A spin-4 Bose gas with collision energies 5, 5, 0, 2, 2: bounds for all particle numbers

N bosons of spin f = 4 share one spatial mode, so each has 9 states. With n_F the number of pairs of total spin F = 0, 2, 4, 6, 8,
H = 5 n₀ + 5 n₂ + 2 n₆ + 2 n₈.
Bound the ground-state energy E_N for every N, and the energy per pair e = lim 2E_N/N².

Bounds are rounded outwards (lower ones down, upper ones up). Gaps and percentages come from the printed numbers, and pair fractions are rounded to sum to 1.

The energy per pair is linear in the fractions x_F of pairs with each F, and any condensate bounds it from above. In one Zeeman state the x_F are squared Clebsch–Gordan coefficients, and the energies are about 2 for |4⟩, 2 for |3⟩, 1.371 for |2⟩, 2.290 for |1⟩ and 2.443 for |0⟩. The lowest has x = (0, 0, 45/143, 14/55, 28/65). Among all superpositions of two Zeeman states, the following have the two lowest interior minima. The state √p |4⟩ + √(1 − p) |−2⟩ has 2 p² + (196/143) (1 − p)² + (316/143) p(1 − p), which is 15546/11869 ≤ 1.310 at p = 19/83. The state √p |4⟩ + √(1 − p) |−1⟩ has 2 p² + (2292/1001) (1 − p)² + (292/143) p(1 − p), which is 10126/6435 ≤ 1.574 at p = 127/225. Varying all 9 amplitudes gives e ≤ 1.287, with x ≈ (0, 0.0462, 0.4262, 0.2263, 0.3013).

For k = 1, …, 8, the rank-k multipole's square, N + 2 Σ R_k(F) n_F with the 6j symbol R_k(F) = 9{4 4 F; 4 4 k}, isn't negative. So G_k = Σ R_k(F) x_F ≥ −1/(N − 1), which tends to 0. Minimizing over the x_F under such conditions bounds e from below. Start from e ≥ 0 at x₄ = 1, and each time impose the violated one that gains most. Bounds come from the unrounded minima.
1. G₅ = (−572 x₀ + 247 x₂ − 166 x₄ + 241 x₆ + 16 x₈)/572 is −0.290 there. Imposing G₅ ≥ 0 gives e ≥ 0.815, at x₄ = 241/407 and x₆ = 166/407. In its place, G₄ (which was −0.23) would give 0.786, G₁ (which was −0.50) would give 0.769 and G₂ (which was −0.15) would give 0.453.
2. G₂ = (1540 x₀ + 883 x₂ − 230 x₄ − 791 x₆ + 784 x₈)/1540 is −0.298 there. Imposing G₂ ≥ 0 gives e ≥ 1.216, at x₄ ≈ 0.391, x₆ ≈ 0.246 and x₈ ≈ 0.363. In its place, G₁ (which was −0.28) would give 1.104.
All 8 now hold. As Σ x_F = 1,
5 x₀ + 5 x₂ + 2 x₆ + 2 x₈ = 174/143 + (7/2) G₅ + (35/26) G₂ + (849/143) x₀ + (3/2) x₂,
so for every N, (174/143) N(N − 1) − (63/13) N ≤ 2E_N ≤ 1.287 N(N − 1).

Unrounded, the best condensate has G₁ ≈ 0, G₂ ≈ 0, G₃ ≈ 0.23, G₄ ≈ 0.0047, G₅ ≈ 0, G₆ ≈ 0.18, G₇ ≈ 0.19, G₈ ≈ 0.067. With its energy rounded up to 1.287, the excess of 0.071 over 1.216 comes from the certificate's terms (multiplier times value in the unrounded state), led by (3/2)·0.0462 for x₂ (98%). The other 2% is rounding.

Any q of the bosons have at least the q-particle ground energy, so that energy per pair also bounds e. It can be taken for the plain H, or after subtracting the best multiples of the G_k.
q | levels | e ≥, plain | e ≥, with G_k | gap | time
2 | 5 | 0.000 | 1.216 | 10% | <1 ms
3 | 13 | 0.000 | 1.216 | 10% | 50 ms
4 | 33 | 0.662 | 1.216 | 10% | 0.1 s
6 | 151 | 0.800 | 1.216 | 10% | 0.2 s
8 | 526 | 0.996 | 1.217 | 9.8% | 1 s
Gaps are shares of 2 − 1.287, the gain over the mean pair energy. So 1.217 ≤ e ≤ 1.287, with the lower bound from the row q = 8, whose own certificate isn't printed. With the energy capped at that upper bound, the linear program proves that the optimal condensate has x₀ ≤ 0.012 and a spin per boson, √(20 G₁), of at most 1.87.

At finite N, the bounds on E_N are:
N | ≥ (same certificate) | ≥ (linear program at this N) | ≤ (diagonalization) | ≤ (condensate)
6 | 3.7 | 7.4 | 12.1 | 19.4
8 | 14.6 | 18.7 | 28.0 | 36.1
9 | 21.9 | 26.0 | 36.0 | 46.4
12 | 51.2 | 54.6 | 71.8 | 85.0
16 | 107.2 | 108.1 | 139.0 | 154.5